Bound states of a network with seven attractive vertices and four leads

The wires are AB, AC, BC, CE, DF, DH, EH, FG of length 1; AD, BE, GH of length 2. Half-infinite leads start at B, D, F and H. A continuous ψ has the energy ∫ψ′² + Σαψ(vertex)², with α = −3/2 at A, C, D and H; α = −1 at G; α = −1/2 at E and F; α = 0 at B. Count the levels λ = −κ² below the continuum, and bound them.

Bounds on λ and κ are rounded outwards (lower ones down, upper ones up), and for the supersolution κ coth κℓ is rounded down and κ/sinh κℓ up. Percentages and factors come from the printed bounds, and are rounded up.

For given vertex values, named after the vertices, the least energy is approached with ψ linear on the wires and nearly constant on the leads:

A² + 5B²/2 + 3C²/2 + D² + 2E² + 3F²/2 + G²/2 + H² − 2AB − 2AC − AD − 2BC − BE − 2CE − 2DF − 2DH − 2EH − 2FG − GH
= (3/2)(F − 2D/3 − 2G/3)² − (1/6)(G + 4D + 3H)² + 3(D − A/6 + H/3)² + (13/6)(H + A/13 − 6E/13)² + (47/52)(A − 52B/47 − 52C/47 + 4E/47)² + (131/94)(B − 198C/131 − 39E/131)² − (731/262)(C + 404E/731)² + (3305/1462)E².

With two negative squares, there are exactly two negative levels.

Cutting every wire at its midpoint lowers all levels, and forcing ψ = 0 at a vertex's neighbours raises the lowest. Either way, each attractive vertex is left at the centre of a star, whose κ solves one equation.

vertex | cut star | pinned star
A | κ[2 tanh(κ/2) + tanh(κ)] = 3/2, κ ≤ 0.935 | unbound: Σ1/ℓ = 5/2 ≥ 3/2
C | κ[3 tanh(κ/2)] = 3/2, κ ≤ 1.044 | unbound: Σ1/ℓ = 3 ≥ 3/2
D, H | κ[1 + 2 tanh(κ/2) + tanh(κ)] = 3/2, κ ≤ 0.672 | unbound: Σ1/ℓ = 5/2 ≥ 3/2
E | κ[2 tanh(κ/2) + tanh(κ)] = 1/2, κ ≤ 0.514 | unbound: Σ1/ℓ = 5/2 ≥ 1/2
F | κ[1 + 2 tanh(κ/2)] = 1/2, κ ≤ 0.367 | unbound: Σ1/ℓ = 2 ≥ 1/2
G | κ[tanh(κ/2) + tanh(κ)] = 1, κ ≤ 0.888 | unbound: Σ1/ℓ = 3/2 ≥ 1

So λ₁ ≥ −1.09. No pinned star binds, though the network does.

For given vertex values, the least energy plus κ²∫ψ² is a quadratic form. Its matrix Q has the diagonal α + κ×(leads) + Σκ coth κℓ and the off-diagonals −κ/sinh κℓ. At κ = 0.72, (κ coth κℓ, κ/sinh κℓ) is (1.167, 0.919) for ℓ = 1; (0.805, 0.362) for ℓ = 2. Rounded down and applied to (49, 27, 50, 26, 31, 20, 29, 27), Q gives

A: 1.639×49 − 0.919×(27 + 50) − 0.362×26 = 0.136
B: 3.859×27 − 0.919×(49 + 50) − 0.362×31 = 1.99
C: 2.001×50 − 0.919×(49 + 27 + 31) = 1.717
D: 2.359×26 − 0.362×49 − 0.919×(20 + 27) = 0.403
E: 2.639×31 − 0.362×27 − 0.919×(50 + 27) = 1.272
F: 2.554×20 − 0.919×(26 + 29) = 0.535
G: 0.972×29 − 0.919×20 − 0.362×27 = 0.034
H: 2.359×27 − 0.919×(26 + 31) − 0.362×29 = 0.812

Such a positive vector with no negative row (a supersolution) makes Q positive semidefinite, so λ₁ ≥ −0.5184. In general Q has one negative pivot for each level below −κ². Take the pivots from A to H.

At κ = 0.709 they are 1.62, 3.31, 0.834, 2.13, 1.10, 2.11, 0.557, 0.0041, and at 0.708 the negative one is H's −0.026, so −0.5027 ≤ λ₁ ≤ −0.5012.
At κ = 0.5 they are 1.32, 2.62, 0.0024, −106, 12.4, 1.72, 0.203, 0.019, and at 0.499 the negative ones are C's −0.0020 and H's −0.011, so −0.25000 ≤ λ₂ ≤ −0.24900.

Against those upper bounds, κ² of the deepest cut stars overstates the binding energies by at most a factor of 2.2 and a factor of 3.6, and the supersolution, with κ set just above the numerical ground state's, overstates the first by at most 3.5%.